Classical Heisenberg spins on the square-kagome lattice, with J₁, J₂, J₃, J₄ and J₅

The infinite square-kagome lattice has sites (−1,−1), (1,−1), (−1,1), (1,1) of type A and (3,0), (0,3) of type B, repeated with periods (6,0) and (0,6), with metric R² = x² + y². Each site has a classical unit vector S in three dimensions, and H = Σ J Sᵢ·Sⱼ, counting each pair once, with couplings labelled by symmetry class.

class | R² | example | pairs per site
1 | 4 | (−1,1) to (1,1), A–A | 2/3
2 | 5 | (1,1) to (3,0), A–B | 4/3
3 | 8 | (−1,−1) to (1,1), A–A | 1/3
4 | 16 | (1,1) to (5,1), A–A | 2/3
5 | 17 | (1,1) to (−3,0), A–B | 4/3

Bound the ground-state energy per site, E₀, for (J₁, J₂, J₃, J₄, J₅) = (5, 1, 2, 1, 1), (5, 3, −3, −1, 1), (−5, 4, 1, 1, 2) and (5, 1, 5, 3, −1).

Decimal bounds are rounded outwards (lower ones down, upper ones up). Gaps come from the printed bounds.

The Luttinger–Tisza method relaxes |S| = 1 on every site to ⟨|S|²⟩ = 1 on average. The energy is then a quadratic form in Fourier modes, so E₀ ≥ min λ(k), where λ is the lowest eigenvalue of Λ = ½ Σ J e^(ik·r), summed over the separations r from one sublattice to another. Here k·r = ux + vy, and the sublattices are those of (1,1), (1,−1), (−1,1), (−1,−1), (0,3) and (3,0). The nonzero upper entries are
Λ₁₂ = Λ₃₄ = (1/2)J₁ e^(−2iv) + (1/2)J₄ e^(4iv)
Λ₁₃ = Λ₂₄ = (1/2)J₁ e^(−2iu) + (1/2)J₄ e^(4iu)
Λ₁₄ = (1/2)J₃ e^(i(−2u−2v))
Λ₁₅ = (1/2)J₂ e^(i(−u+2v)) + (1/2)J₅ e^(i(−u−4v))
Λ₁₆ = (1/2)J₂ e^(i(2u−v)) + (1/2)J₅ e^(i(−4u−v))
Λ₂₃ = (1/2)J₃ e^(i(−2u+2v))
Λ₂₅ = (1/2)J₂ e^(i(−u−2v)) + (1/2)J₅ e^(i(−u+4v))
Λ₂₆ = (1/2)J₂ e^(i(2u+v)) + (1/2)J₅ e^(i(−4u+v))
Λ₃₅ = (1/2)J₂ e^(i(u+2v)) + (1/2)J₅ e^(i(u−4v))
Λ₃₆ = (1/2)J₂ e^(i(−2u−v)) + (1/2)J₅ e^(i(4u−v))
Λ₄₅ = (1/2)J₂ e^(i(u−2v)) + (1/2)J₅ e^(i(u+4v))
Λ₄₆ = (1/2)J₂ e^(i(−2u+v)) + (1/2)J₅ e^(i(4u+v))

Symmetric points of the zone, with some exact eigenvalues, are:
k₁ = (0°, 0°): (J₃ − 2J₁ − 2J₄)/2, −J₃/2 (×2), 0, and two more
k₂ = (30°, 0°): (−J₃ − 2J₄)/2, (J₃ − 2J₁)/2, and four more
k₃ = (30°, 30°): (2J₁ + J₃ − 2J₄)/2, (J₃ + 2J₄ − 2J₁)/2, and four more

For (5, 1, 2, 1, 1), in terms of each class's mean C = ⟨Sᵢ·Sⱼ⟩, the energy per site is E = (10/3)C₁ + (4/3)C₂ + (2/3)C₃ + (2/3)C₄ + (4/3)C₅ ≥ −22/3. A squared sum of the spins a, b, c, … of a cluster is never negative, and averaging it over the cluster's symmetry images constrains these means. Brackets give the classes of its pairs. Elaborate squares can do better than simple ones, but are listed only where they match the best bound from λ.
On the triangle a (3,0), b (1,1), c (5,1) [ab, ac in class 2; bc in 4], L₁ = ⟨|a + 3b + 3c|²⟩ = 19 + 12C₂ + 18C₄ ≥ 0.
On the 4-site cluster a (1,−1), b (3,0), c (−1,1), d (1,1) [ad, cd in 1; ab, bd in 2; ac in 3; bc in 5], L₂ = ⟨|2a + b + c + 3d|²⟩ = 15 + 18C₁ + 10C₂ + 4C₃ + 2C₅ ≥ 0.
On a (1,−1), b (−3,0), c (−1,1), d (1,1) [ad, cd in 1; bc in 2; ac in 3; ab, bd in 5], L₃ = ⟨|2a + b + c + 3d|²⟩ = 15 + 18C₁ + 2C₂ + 4C₃ + 10C₅ ≥ 0. So E + 32/9 = (1/27)L₁ + (7/108)L₂ + (13/108)L₃ + (2/27)(1 − C₃) ≥ 0.
In floating point, λ = −5, −4, −3 at the symmetric points. The least found is −5, at k₁. That is weaker than the bound so far. The eigenvector at (0°, 0°) would need |S|² = (3/2, 3/2, 3/2, 3/2, 0, 0) on the sublattices.
Lyons and Kaplan fix ⟨|S|²⟩ on each type of site, so a shift of Λ’s diagonal that sums to zero costs unit spins nothing. Adding 13/9 on A and −26/9 on B lifts the least λ to −32/9, at k₁.
Coplanar spins at azimuth k·r + φ on the site at r (one φ for each sublattice), with k = (0°, 0°), φ = (0°, 160.8°, 160.8°, 0°, −99.6°, −99.6°), all at polar angle 90° (as whenever none is given), have C = (−0.94438, −0.16677, 1, −0.94438, −0.16677) and E ≤ −3.5555. So −32/9 ≤ E₀ ≤ −3.5555. Relative to the size of the upper bound, the gaps were 106% (bonds) and 0.0016% (squares, at the level of rounding).

For (5, 3, −3, −1, 1), E = (10/3)C₁ + 4C₂ − C₃ − (2/3)C₄ + (4/3)C₅ ≥ −31/3.
On the sites of L₂, L₄ = ⟨|a + b + c + 2d|²⟩ = 7 + 8C₁ + 6C₂ + 2C₃ + 2C₅ ≥ 0.
On (1,−1), (3,0), (1,1) [ac in 1; ab, bc in 2], L₅ = ⟨|a + b + c|²⟩ = 3 + 2C₁ + 4C₂ ≥ 0.
On (1,−1), (−3,0), (1,1) [ac in 1; ab, bc in 5], L₆ = ⟨|a + b + c|²⟩ = 3 + 2C₁ + 4C₅ ≥ 0. So E + 37/6 = (1/6)L₄ + (3/4)L₅ + (1/4)L₆ + (4/3)(1 − C₃) + (2/3)(1 − C₄) ≥ 0.
Here λ = −11/2, −13/2, −15/2 at the symmetric points. The least found is −15/2, at k₃. That is weaker than the bound so far. The eigenvector at (30°, 30°) would need |S|² = (3/2, 3/2, 3/2, 3/2, 0, 0) on the sublattices.
Adding 143/100 on A and −143/50 on B lifts the least λ to −6.0700, at k₃. A grid of N steps along each reciprocal period misses at most B(2π/N)²/8, where B sums bounds on Λ's second derivatives in those phases. With B = 28/9, the grid N = 8192 (refined only where needed, in interval arithmetic) has the least λ = −6.0700, and so proves E₀ ≥ −6.0701.
Coplanar spins with k = (32.9°, 27.1°), φ = (0°, −110.3°, −129.7°, 120°, −120°, 60°) have C = (−0.96363, −0.13483, 0.92858, 0.99945, 0.12933) and E ≤ −5.1738. Coplanar spins with k = (30°, 30°), φ = (0°, −120°, −120°, 120°, 180°, 180°) and polar angles (113.6°, 113.6°, 113.6°, 113.6°, 0°, 0°) have C = (−0.67944, −0.40035, 1, 1, −0.40035) and E ≤ −6.0666. So −6.0701 ≤ E₀ ≤ −6.0666. The gaps were 70% (bonds), 1.6% (squares) and 0.058% (Lyons–Kaplan).

For (−5, 4, 1, 1, 2), E = −(10/3)C₁ + (16/3)C₂ + (1/3)C₃ + (2/3)C₄ + (8/3)C₅ ≥ −37/3.
On the sites of L₁, ⟨|2a + b + c|²⟩ = 6 + 8C₂ + 2C₄, so L₇ = 3 + 4C₂ + C₄ ≥ 0.
On (−1,−1), (3,0), (1,1) [bc in 2; ac in 3; ab in 5], ⟨|a + 2b + c|²⟩ = 6 + 4C₂ + 2C₃ + 4C₅, so L₈ = 3 + 2C₂ + C₃ + 2C₅ ≥ 0. So E + 31/3 = (2/3)L₇ + (1/3)L₈ + (10/3)(1 − C₁) + 2(1 + C₂) + 2(1 + C₅) ≥ 0.
Here λ = −10.4139, −8.6580, −11/2 at the symmetric points. The least found is −10.4139, at k₁. That is weaker than the bound so far. The eigenvector at (0°, 0°) would need |S|² = (0.90, 0.90, 0.90, 0.90, 1.20, 1.20) on the sublattices.
Adding −5/6 on A and 5/3 on B lifts the least λ to −31/3, at k₁.
Collinear spins with k = (0°, 0°), φ = (0°, 0°, 0°, 0°, 180°, 180°) have C = (1, −1, 1, 1, −1) and E = −31/3. So E₀ = −31/3. The gaps were 19% (bonds) and 0 (squares).

For (5, 1, 5, 3, −1), E = (10/3)C₁ + (4/3)C₂ + (5/3)C₃ + 2C₄ − (4/3)C₅ ≥ −29/3.
On the sites of L₁, L₉ = ⟨|a + b + c|²⟩ = 3 + 4C₂ + 2C₄ ≥ 0.
On the square a (−1,−1), b (1,−1), c (−1,1), d (1,1) [ab, ac, bd, cd in 1; ad, bc in 3], ⟨|a + b + c + d|²⟩ = 4 + 8C₁ + 4C₃, so L₁₀ = 1 + 2C₁ + C₃ ≥ 0.
On the sites of L₃, ⟨|a − b + c + d|²⟩ = 4 + 4C₁ − 2C₂ + 2C₃ − 4C₅, so L₁₁ = 2 + 2C₁ − C₂ + C₃ − 2C₅ ≥ 0. So E + 14/3 = (1/12)L₁ + (1/4)L₉ + L₁₀ + (2/3)L₁₁ ≥ 0.
Here λ = −11/2, −11/2, −3.6085 at the symmetric points. The least found is −11/2, at k₁ and k₂. That is weaker than the bound so far. The eigenvector at (23.3°, 0°) would need |S|² = (3/2, 3/2, 3/2, 3/2, 0, 0) on the sublattices.
Adding 67/50 on A and −67/25 on B lifts the least λ to −4.2441, at k = (14.3°, 14.3°). With B = 55/18, the grid N = 8192 has the least λ = −4.24409, and so proves E₀ ≥ −4.2441, in 0.2 s. The eigenvector there would need |S|² = (1.51, 0.52, 0.52, 1.51, 0.97, 0.97) on the sublattices.
Coplanar spins with k = (30°, 8.2°), φ = (0°, −153.3°, 80.2°, −113.6°, 133.3°, 43.3°) have C = (0.0071, −0.2529, −0.9850, −0.8324, 0.3305) and E ≤ −4.0606. Noncoplanar spins with k = (30°, 30°), φ = (0°, −30°, 150°, −60°, −165°, 105°) and polar angles (28.1°, 151.9°, 151.9°, 28.1°, 90°, 90°) have C = (−0.77815, −0.33306, 0.55630, −0.77815, 0.33306) and E ≤ −4.1111. Noncoplanar spins, optimized in the 36-site cell with periods (12,0), (6,18) (directions not listed), have C = (0.0099, −0.3615, −0.9801, −0.7379, 0.4478) and E ≤ −4.1553. So −4.2441 ≤ E₀ ≤ −4.1553. The gaps were 133% (bonds), 12% (squares) and 2.1% (Lyons–Kaplan).